Ground-state conditions that use the Hamiltonian: 6 electrons in 6 orbitals of CCl⁺ at 2.00 Å

CCl⁺, with its nuclei 2.00 Å apart along z. We keep 6 electrons in 6 localized RHF/cc-pVDZ orbitals, and freeze the other 16. Filled in the mean field: 1 = s(C), 2 = σ(C–Cl), 3 = py(Cl). Empty: 4 = σ*(C–Cl), 5 = px(C), 6 = py(C).

H = Σ h_pq E_pq + ½ Σ (pq|rs)(E_pq E_rs − δ_qr E_ps), where E_pq = a_p†a_q + b_p†b_q, and a and b annihilate up and down electrons. Our bounds are for this finite model, defined by these rounded integrals, with h_pq = h_qp, (pq|rs) = (qp|rs) = (rs|pq) and all others zero. All energies are in millihartree.
h11 = −2989, h22 = −3121, h33 = −2554, h44 = −2612, h55 = −2724, h66 = −2707, h12 = −218, h14 = −117, h24 = −120, h36 = −90
(11|11) = 646, (11|22) = 408, (11|33) = 246, (11|44) = 429, (11|55) = 567, (11|66) = 567, (22|22) = 560, (22|33) = 407, (22|44) = 495, (22|55) = 426, (22|66) = 426, (33|33) = 504, (33|44) = 388, (33|55) = 276, (33|66) = 286, (44|44) = 481, (44|55) = 430, (44|66) = 430, (55|55) = 574, (55|66) = 517, (66|66) = 574
(12|12) = 34, (13|13) = 6, (14|14) = 54, (15|15) = 109, (16|16) = 109, (23|23) = 25, (24|24) = 148, (25|25) = 17, (26|26) = 17, (34|34) = 18, (35|35) = 4, (36|36) = 42, (45|45) = 22, (46|46) = 22, (56|56) = 28
(11|12) = −20, (11|14) = −46, (11|24) = 154, (11|36) = 83, (22|12) = 46, (22|14) = 53, (22|24) = 20, (22|36) = 10, (33|12) = 16, (33|14) = 37, (33|24) = −91, (33|36) = −65, (44|12) = 25, (44|14) = 32, (44|24) = 31, (44|36) = 10, (55|12) = 15, (55|14) = 5, (55|24) = 128, (55|36) = 64, (66|12) = 15, (66|14) = 5, (66|24) = 128, (66|36) = 76
(12|14) = 41, (12|24) = 13, (12|36) = 4, (13|16) = 25, (13|23) = 3, (13|26) = 5, (13|34) = 3, (13|46) = 5, (14|24) = −6, (14|36) = −5, (15|25) = 16, (15|45) = 18, (16|23) = 14, (16|26) = 16, (16|34) = 3, (16|46) = 18, (23|26) = 6, (23|34) = −16, (23|46) = 13, (24|36) = 62, (25|45) = 17, (26|34) = 7, (26|46) = 17, (35|56) = 6

We want to raise a lower bound on the energy E of the lowest singlet by using that it is an eigenstate, and not just any state. The variational 2-RDM (two-electron reduced density matrix) lower bound, or bootstrap, is a semidefinite program. Its unknowns are the one- and two-body moments (expectation values), and it minimizes ⟨H⟩ under conditions that the true state meets. The moments that it finds, the minimizer, need not be those of any state. They can be taken real, and averaged over spin rotations and the changes of orbitals' signs that leave H unchanged. They obey the sum rules ⟨N⟩ = 6, ⟨E_pq N⟩ = 6⟨E_pq⟩ and ⟨S²⟩ = 0, with ⟨b_p†a_q S₊⟩ = 0 since S₊ = Σ a_p†b_p annihilates a singlet. The usual conditions are ⟨O†O⟩ ≥ 0 for every O that removes two electrons (the P condition), adds two (Q) or moves one (G), and each splits into a singlet and a triplet block by the spin of O. We first tried the removal, attachment and spin-flip conditions below on top of P, Q and G, with thresholds just under the exact ones, but together they closed under 1% of the gap. So, to give them more to do, we start with P and Q alone. At each step we try further conditions, going on to larger ones, up to a limit, if none gains much. We shortlist them by their results, and from that list keep the cheapest that gains at least two thirds as much as the best.

For orbital 1, say, n1 = E11, m1 = 2 − n1, S1 is its spin, and z1, s1 and d1 project on zero, single and double occupation. A configuration lists the number of electrons in each orbital. The upper bound comes from a trial state, here the lowest singlet eigenvector, at −11588.639. Its main configurations, with their weights rounded down, are 222000 82.3%, 221001 5.6%, 211101 4.0%, 022020 1.8%, 202200 1.4%, 022002 1.4%. Numbers are computed in floating point unless they are called proved. Proved bounds are rounded outwards. Unproved energies and gains can be off by 1 in their last digit, as we round them so that they add up. Working uses the printed numbers, an expectation value given without working uses the unrounded moments, and a 0 may be a small number rounded.

If O takes the state into sectors whose energies are all at least E + Δ, then ⟨O†[H, O]⟩ ≥ Δ⟨O†O⟩. With O a combination of single annihilators (removal) or creators (attachment), this is a matrix condition on the two-body moments, as in the extended Koopmans theorem. For spin flips, O is a combination of the a_p†b_q, and we add the same inequality for O†, which cancels the three-body terms.

We need proved thresholds Δ. The trial state proves E ≤ −11588.638, and P, Q and G prove these bounds on the neighbouring sectors, all rounded outwards.
Removing an electron gives a doublet, at least −10846.948. So removal energies are at least −10846.948 − (−11588.638) ≥ 741.
Adding an electron gives a doublet, at least −11927.871. So attachment energies are at least −11927.871 − (−11588.638) ≥ −340.
Flipping a spin gives a triplet, at least −11574.208. So spin-flip energies are at least −11574.208 − (−11588.638) ≥ 14.

Step 1. P and Q give −11881.864, which leaves a gap of 293.225. We show a few of the moments, rounded, in units of 10⁻³. We mostly pick ones that differ a lot from the trial state's, or that a test below depends on.
moment | meaning | trial state | minimizer
d5 | px(C) doubly occupied | 23 | 406
m3 | holes in py(Cl) | 129 | 714
n5 | electrons in px(C) | 46 | 510
m3n4 | holes in py(Cl) times electrons in σ*(C–Cl) | 58 | 737
m3n5 | holes in py(Cl) times electrons in px(C) | 8 | 1009
E42 | an electron from σ(C–Cl) to σ*(C–Cl) | −142 | −63
E42E63 | electrons from σ(C–Cl) to σ*(C–Cl) and from py(Cl) to py(C) | −355 | −1245
Against the trial state, the minimizer changes the terms of H that move no electrons by +467.41. Among the others, it saves most on moving an electron from σ(C–Cl) to σ*(C–Cl) (−263.02), then two electrons from σ(C–Cl) and py(Cl) to σ*(C–Cl) and py(C) (−103.57), then an electron from s(C) to σ*(C–Cl) (−89.47).
With K = n4 + n5 + n6 electrons excited, ⟨K(K − 1)⟩/⟨K⟩ would be 1 for double excitations alone. It is 0.91 in the trial state and 2.52 in the minimizer, whose excitations come in larger bunches.

The largest Δ at which each condition holds in the trial state is 787 for removal, −315 for attachment and 92 for spin flips, and in the minimizer 512, −303 and 38. That leaves out the eigenvectors of the right-hand side's matrix with eigenvalues under 0.0001.

At each step we search separately for broken removal, attachment and spin-flip inequalities, and reserve up to two numbered tests for them in this step, and up to one in each later step, even if other kinds of test promise more. To find the other numbered tests, we scan thousands of simple inequalities at the minimizer, and pick a few that it breaks, favouring short ones with a large estimated gain. For contrast, we sometimes add one that it meets.

(1) This tests the energy of removing an electron from px(C), with O = b5. We write out the commutator's largest terms, with the moments as plain numbers, and add the others last.
⟨O†[H, O]⟩ = ⟨−574 d5 + 137 m3n5 + 208.75 m2n5 + 158 n5 − 209.5 n4n5 + 256.25 m1n5 − 54.5 E51² + …⟩ = −574(0.4056) + 137(1.0089) + 208.75(0.5556) + 158(0.51) − 209.5(0.3472) + 256.25(0.2531) − 54.5(−0.9691) + (−16.27) ≈ 130.63
⟨O†O⟩ = ⟨½ n5⟩ = 0.255
With Δ = 741, ⟨O†[H, O]⟩ − Δ⟨O†O⟩ = 130.63 − 741(0.255) = −58.325, which is impossible. The trial state gives 15.01. Mixing in 58.325/73.335 ≈ 80% of the trial state would repair it, so alone it can close at most that much of the gap.

(2) An odd number of electrons in σ*(C–Cl) and px(C) leaves a net spin. With Y = 2 m3 − n4 − n5 − 1 and T = 2 S1 + S4 − S5, Y + 2Tz is odd, so its square is at least 1, and averaging over rotations gives 3Y² + 4T² ≥ 3.
⟨Y²⟩ = ⟨1 + 3 n4 + 3 n5 + 8 z3 + 2 d4 + 2 d5 − 4 m3n4 − 4 m3n5 + 2 n4n5⟩ = 1000 + 3(453) + 3(510) + 8(88) + 2(175) + 2(406) − 4(737) − 4(1009) + 2(347) = −535
⟨T²⟩ = ⟨3 s1 + ¾ s4 + ¾ s5 + 4 S1·S4 − 4 S1·S5 − 2 S4·S5⟩ = 3(−129) + ¾(103) + ¾(−301) + 4(−77) − 4(188) − 2(25) = −1645.5
⟨3Y² + 4T² − 3⟩ = 3(−535) + 4(−1645.5) − 3000 = −11187, which is impossible. The trial state gives 1223.

Erdahl's T1 condition is ⟨O†O + OO†⟩ ≥ 0 for any sum O of products of three annihilators. The three-body terms cancel. T2 is like T1, but for products of a creator followed by two annihilators. Three sets in braces give the orbitals for each of O's three factors. Doublet or quartet limits O to that spin.
A condition's cost is its number of Lagrange multipliers: one for an equation or inequality, and r(r + 1)/2 for each spin block with r rows, which makes 2034 for P, Q and G. Its least eigenvalue is that of its matrix at the current minimizer, in the moments' units, with a row for each distinct product of operators. Its gain is the rise in the bound when we add it and solve again.
To search for good orbitals for a type of condition, we estimate the gains of many choices, solve with up to three of the most promising, and list the best. Other candidates may just take the orbitals of a numbered test. In all we solve with 10 conditions, and list 9.
condition | cost | least eigenvalue | gain
(1) alone | 1 | – | 8.993
(2) alone | 1 | – | 19.210
removal energies ≥ 741 | 21 | – | 8.993
attachment energies ≥ −340 | 21 | – | 0.000
T1 on {3}{3,6}{1,2,4} | 51 | −392 | 125.315
quartet T2 on {1,4,5}†{1,4,5}{2,4,5} | 171 | −404 | 63.689
singlet G | 666 | −1072 | 259.993
triplet G | 666 | −355 | 80.619
spin-flip energies ≥ 14 | 666 | – | 0.000
We keep singlet G, and the gap falls to 33.232.

Step 2.
moment | meaning | trial state | minimizer
n5 | electrons in px(C) | 46 | 119
z1 | s(C) empty | 40 | 100
m2n5 | holes in σ(C–Cl) times electrons in px(C) | 5 | 122
S1·S2 | spin correlation of s(C) and σ(C–Cl) | −1 | 18
E51² | a pair from s(C) to px(C) | −292 | −458
⟨K(K − 1)⟩/⟨K⟩ is 2.08, against 0.91 in the trial state.

(3) The spin of σ(C–Cl) can couple to s(C) only while that holds one electron, and S1·S2 is −¾ in a singlet and ¼ in a triplet. So S1·S2 ≤ ¼ s1.
⟨¼ s1 − S1·S2⟩ = ¼(−62) − 18 = −33.5, which is impossible. The trial state gives 4.4.

(4) The spin of s(C) can't pair fully with py(Cl) and σ*(C–Cl) at once. They have spin j ≤ 1, and its product with a spin ½ is at least −(j + 1)/2. So S1·(S3 + S4) ≥ −s1.
⟨s1 + S1·S3 + S1·S4⟩ = −62 + 14 + 4 = −44, which is impossible. The trial state gives 4.5.

The stability condition is ⟨[O†, [H, O]]⟩ ≥ 0 for every combination O of the E_pq, which keeps N and S and so can't lower the energy.
We solve with 12 conditions, and list 9.
condition | cost | least eigenvalue | gain
(3) alone | 1 | – | 3.603
(4) alone | 1 | – | 5.451
removal energies ≥ 741 | 21 | – | 0.000
attachment energies ≥ −340 | 21 | – | 0.000
T1 on {1,2}{1,2}{1,4} | 22 | −34 | 4.159
quartet T2 on {1,2,4}†{1,4,5}{3,4,5} | 171 | −43 | 16.270
spin-flip energies ≥ 14 | 666 | – | 0.000
stability condition | 666 | – | 0.000
triplet G | 666 | −59 | 21.636
The last addition has cut the gain of removal energies ≥ 741 from 8.993 to 0.000. We keep quartet T2 on {1,2,4}†{1,4,5}{3,4,5}, and the gap falls to 16.962.

Step 3.
moment | meaning | trial state | minimizer
d5 | px(C) doubly occupied | 23 | 63
m1m3 | holes in s(C) times holes in py(Cl) | 18 | 111
m3n5 | holes in py(Cl) times electrons in px(C) | 8 | 117
S2·S5 | spin correlation of σ(C–Cl) and px(C) | 0 | 16
E42² | a pair from σ(C–Cl) to σ*(C–Cl) | −218 | −269
⟨K(K − 1)⟩/⟨K⟩ is 1.79, against 0.91 in the trial state.

(5) The spin of σ(C–Cl) can couple to px(C) only while that holds one electron. So S2·S5 ≤ ¼ s5.
⟨¼ s5 − S2·S5⟩ = ¼(−34) − 16 = −24.5, which is impossible. The trial state gives 0.

(6) W = S3·S5 − 2 S2·S5 vanishes unless px(C) has an unpaired electron. If only orbital 3 has one too, W ≥ −¾, and if only 2 has, W ≥ −½. If both have, W is −¼ in the quartet and ¼ ± ½√7 in the doublets. So, rounding down, W ≥ −(9/8) s5.
⟨(9/8) s5 + S3·S5 − 2 S2·S5⟩ = (9/8)(−34) + (−1) − 2(16) ≈ −71, which is impossible. The trial state gives 0.

We can ask that a few orbitals have a positive reduced density matrix, with only the electron numbers and spins that the other orbitals can complete. Its higher moments are new unknowns, shared with any other condition on those orbitals. A density matrix has a row for each allowed state. Higher moments are chosen to make the least eigenvalue as large as possible, even where kept conditions share them.
We solve with 9 conditions, and list 8.
condition | cost | least eigenvalue | gain
(5) alone | 1 | – | 0.787
attachment energies ≥ −340 | 21 | – | 0.000
removal energies ≥ 741 | 21 | – | 0.000
T1 on {5}{1,4}{2,3} | 46 | −15 | 1.060
density matrix of {2,3,5} | 105 | −3.0 | 0.858
quartet T2 on {3,5,6}†{1,5,6}{3,5,6} | 171 | −26 | 1.234
triplet G | 666 | −28 | 5.869
spin-flip energies ≥ 14 | 666 | – | 0.000
We keep triplet G, and the gap falls to 11.093.

Step 4. The unit is now 10⁻⁴.
moment | meaning | trial state | minimizer
m1m3 | holes in s(C) times holes in py(Cl) | 181 | 1215
m3n5 | holes in py(Cl) times electrons in px(C) | 77 | 860
E31² | a pair from s(C) to py(Cl) | 229 | 300
E42² | a pair from σ(C–Cl) to σ*(C–Cl) | −2177 | −2562
E62E43 | electrons from σ(C–Cl) to py(C) and from py(Cl) to σ*(C–Cl) | 1192 | 797
Against the trial state, the minimizer changes the terms of H that move no electrons by +22.46. Among the others, it saves most on moving a pair from σ(C–Cl) to σ*(C–Cl) (−5.70), then two electrons from σ(C–Cl) and py(Cl) to σ*(C–Cl) and py(C) (−5.19), then a pair from s(C) to py(C) (−5.02).
⟨K(K − 1)⟩/⟨K⟩ is 1.70, against 0.91 in the trial state.

(7) An orbital that is empty or doubly occupied acts as a spin ½ (Anderson's pseudospin), which adding a pair flips. W = ¼[(n1 − 1)(n3 − 1) + (E13² + E31²)] is a product of the pseudospins of s(C) and py(Cl). It is ¼ or −¾ if neither is singly occupied, and otherwise 0. So W ≤ ¼(1 − s3).
⟨¼(1 − s3) − W⟩ = ⟨¼ m1 + ½ z3 − ¼ m1m3 − ½ E31²⟩ = ¼(1194) + ½(147) − ¼(1215) − ½(300) ≈ −82, which is impossible. The trial state gives 121.

T2′ extends T2 by letting each of its two squares add its own single annihilators, on any of the same orbitals, to O. Braces limit O to some orbitals.
We solve with 21 conditions, and list 11.
condition | cost | least eigenvalue | gain
density matrix of {1,3} | 15 | −41 | 0.235
removal energies ≥ 741 | 21 | – | 0.000
attachment energies ≥ −340 | 21 | – | 0.000
(7) for every choice of orbitals | 30 | – | 0.235
T1 on {4}{1,2}{3,6} | 46 | −62 | 0.326
T2′ on {1,3} | 81 | −49 | 0.031
quartet T2 on {1,4,6}†{1,4,6}{3,4,6} | 171 | −144 | 1.359
T1 on {1,2,4,5} | 220 | −114 | 0.888
quartet T2 on {1,2,6}†{1,3,4,6}{2,3,4,6} | 465 | −163 | 3.524
T2′ on {1,3,6}†{3}{1,3,4,6} | 480 | −169 | 0.784
spin-flip energies ≥ 14 | 666 | – | 0.000
We keep quartet T2 on {1,2,6}†{1,3,4,6}{2,3,4,6}, and the gap falls to 7.569.

Step 5.
moment | meaning | trial state | minimizer
m1m3 | holes in s(C) times holes in py(Cl) | 181 | 1138
m3n5 | holes in py(Cl) times electrons in px(C) | 77 | 1080
m3n6 | holes in py(Cl) times electrons in py(C) | 1479 | 1847
E42 | an electron from σ(C–Cl) to σ*(C–Cl) | −1417 | −1593
E62E43 | electrons from σ(C–Cl) to py(C) and from py(Cl) to σ*(C–Cl) | 1192 | 783
⟨K(K − 1)⟩/⟨K⟩ is 1.55, against 0.91 in the trial state.

(8) An odd number of electrons in py(Cl), px(C) and py(C) leaves a net spin. With Y = m3 − n5 − n6 + 1 and T = S3 + S5 + S6, Y + 2Tz is odd, so 3Y² + 4T² ≥ 3.
⟨Y²⟩ = ⟨1 + 3 m3 − n5 − n6 + 2 z3 + 2 d5 + 2 d6 − 2 m3n5 − 2 m3n6 + 2 n5n6⟩ = 10000 + 3(1696) − 774 − 1911 + 2(142) + 2(303) + 2(290) − 2(1080) − 2(1847) + 2(726) = 9471
⟨T²⟩ = ⟨¾ s3 + ¾ s5 + ¾ s6 + 2 S3·S5 + 2 S3·S6 + 2 S5·S6⟩ = ¾(1412) + ¾(168) + ¾(1332) + 2(−77) + 2(−901) + 2(−95) = 38
⟨3Y² + 4T² − 3⟩ = 3(9471) + 4(38) − 30000 = −1435, which is impossible. The trial state gives 204.

(9) X = m3 + n4 − m2 − n5 takes integer values, so X² ≥ X.
⟨X⟩ = ⟨m3 + n4 − m2 − n5⟩ = 1696 + 1056 − 934 − 774 = 1044
⟨X²⟩ = ⟨m2 + m3 + n4 + n5 + 2 z2 + 2 z3 + 2 d4 + 2 d5 − 2 m2m3 − 2 m2n4 + 2 m2n5 + 2 m3n4 − 2 m3n5 − 2 n4n5⟩ = 934 + 1696 + 1056 + 774 + 2(180) + 2(142) + 2(244) + 2(303) − 2(575) − 2(1321) + 2(383) + 2(768) − 2(1080) − 2(648) = 1252
⟨½X(X − 1)⟩ = ½(1252) − ½(1044) = 104, so it holds. The trial state gives 888.

We solve with 29 conditions, and list 12. From a long list like this one we also drop some at random, but never the best of all.
condition | cost | least eigenvalue | gain
(9) alone | 1 | – | 0.000
(8) alone | 1 | – | 0.496
(8) for every choice of orbitals | 20 | – | 0.496
attachment energies ≥ −340 | 21 | – | 0.000
removal energies ≥ 741 | 21 | – | 0.000
T1 on {2}{1,4}{1,3,6} | 81 | −81 | 0.693
quartet T2 on {1,4,6}†{1,4,6}{3,4,6} | 171 | −34 | 0.202
spin-flip energies ≥ 14 | 666 | – | 0.004
T1 on {1,4,5}{1,2,5,6}{2,4,5,6} | 796 | −104 | 1.605
density matrix of {1,2,3,4} | 860 | −3.6 | 2.759
T1 on {1,2,4,5,6} | 875 | −105 | 1.617
all of T1 | 2695 | −172 | 2.816
We keep the density matrix of {1,2,3,4}, and the gap falls to 4.810.

How much does the threshold matter? The least removal energy, from the sectors' lowest eigenvalues, is 759.2. We impose the removal condition with several thresholds, valid or not.
Δ | bound at the start | with our other additions
541 | −11881.680 | −11593.449
741 | −11872.871 | −11593.449
792 | −11869.893 | −11593.379
837 | −11867.073 | −11563.933
887 | −11863.824 | over 100 above the trial state
From Δ = 837 on, a result lies above the trial state's −11588.639. So a threshold that is only guessed can give a false bound.

Our five additions cost 2828. Leaving out each addition in turn would lose 44.701, 0.000, 0.710, 1.525 and 2.759. So quartet T2 on {1,2,4}†{1,4,5}{3,4,5} could now be dropped. For comparison, P, Q and G leave 11.596 alone, or 1.112 with all of T2′.

For the conditions that we kept, the Lagrange multipliers write H as a constant plus terms with nonnegative expectation values (a sum-of-squares certificate, too long to print). Rounding them and the trial state, checking in exact arithmetic and rounding the result outwards proves −11593.450 ≤ E ≤ −11588.638.
Evaluating the certificate in the trial state shows where the remaining gap is, rounded so as to add up: 0.178 in P, 1.267 in Q, 2.318 in singlet G, 0.217 in triplet G, 0.298 in quartet T2 on {1,2,6}†{1,3,4,6}{2,3,4,6} and 0.532 in the density matrix of {1,2,3,4}. The other condition has under 0.001.